Temple and Schur bounds for Cr₄ as a cubane

All 4 sites are Cr³⁺ (s = 3/2). H = Σ J Sᵢ·Sⱼ over 6 bonds (model values, cm⁻¹):
J = 20 on 2–3
J = 16 on 1–2, 1–3, 1–4, 3–4
J = 14 on 2–4
Bound E(S), the lowest energy of total spin S, and find the ground state's spin.

Bounds are rounded outwards (lower ones down, upper ones up), and the squared elements w and the terms of Schur's sum are rounded up. Errors and differences come from the printed numbers.

With S(…) summing spins, H is H₀ = 20 S₂·S₃ + 16 S₁·S(2,3) + 16 S(1,2,3)·S₄ plus V = −2 S₂·S₄. If S(2,3) and S(1,2,3) have spins a and b, H₀ has Kambe's levels ε = 2 a(a+1) + 8 S(S+1) − 135. Also −2 S₂·S₄ ≥ −2×(3/2)×(3/2) = −4.5.

By Weyl, a sector's nth level is at least its nth ε − 4.5; ρ is this bound for n = 2. Its first Kambe state has ⟨H⟩ = η ≥ E, where each bond of V adds J × projection factors × the dot product of the groups it joins. V's squared elements w to other states follow from 6j symbols, and only nonzero ones are listed. Temple gives E ≥ η − Σw/(ρ − η) if η < ρ. The Schur complement gives E ≥ L if L < ρ and Σ w/(ε − 4.5 − L) ≤ η − L.

S = 0, 4 multiplets: (a, b) = (0, 3/2) at ε = −135, (1, 3/2) at −131, (2, 3/2) at −123, (3, 3/2) at −111.
  η = −135 + 0 = −135, and ρ = −135.5.
  To (1, 3/2) at −131: w = 2²×75/16 = 18.75
  Temple fails, as η ≥ ρ.
  Schur: L = −139.59 works, as 18.75/4.09 ≤ 4.585 ≤ 4.59. Weyl's −139.5 is better.

S = 1, 9 multiplets: (a, b) = (0, 3/2) at ε = −119, (1, 1/2) at −115, (1, 3/2) at −115, (1, 5/2) at −115, …
  η = −119 + 0 = −119, and ρ = −119.5.
  To (1, 1/2) at −115: w = 2²×25/24 < 4.167
  To (1, 3/2) at −115: w = 2²×121/48 < 10.09
  To (1, 5/2) at −115: w = 2²×9/8 = 4.5
  Temple fails, as η ≥ ρ.
  Schur: L = −123.59 works, as 4.167/4.09 + 10.09/4.09 + 4.5/4.09 ≤ 1.019 + 2.467 + 1.101 = 4.587 ≤ 4.59. Weyl's −123.5 is better.

Diagonalization certifies −137.6426 ≤ E(0) ≤ −137.6425. Errors from that upper end, relative to η − E ≈ −135 + 137.6425 = 2.6425, with Schur and Ritz keeping the lowest Kambe states exactly:
  Weyl: ≥ −139.5 (70%)
  1 state: ≥ −139.59 (74%), ≤ −135 (100%)
  2 states: ≥ −137.76 (4.4%), ≤ −137.49 (5.8%)
  3 states: ≥ −137.6430 (0.019%), ≤ −137.6417 (0.030%)
Second-order perturbation theory, −135 − 18.75/4 ≈ −139.69, is too low by 77% of η − E.

For other spins Weyl gives E(2) ≥ −91.5 from (0, 3/2), E(3) ≥ −43.5 from (0, 3/2), E(4) ≥ 24.5 from (1, 5/2), and no less for the rest. So S = 0 is lowest, by between −123.5 + 137.6425 = 14.1425 and −119 + 137.6426 = 18.6426 cm⁻¹.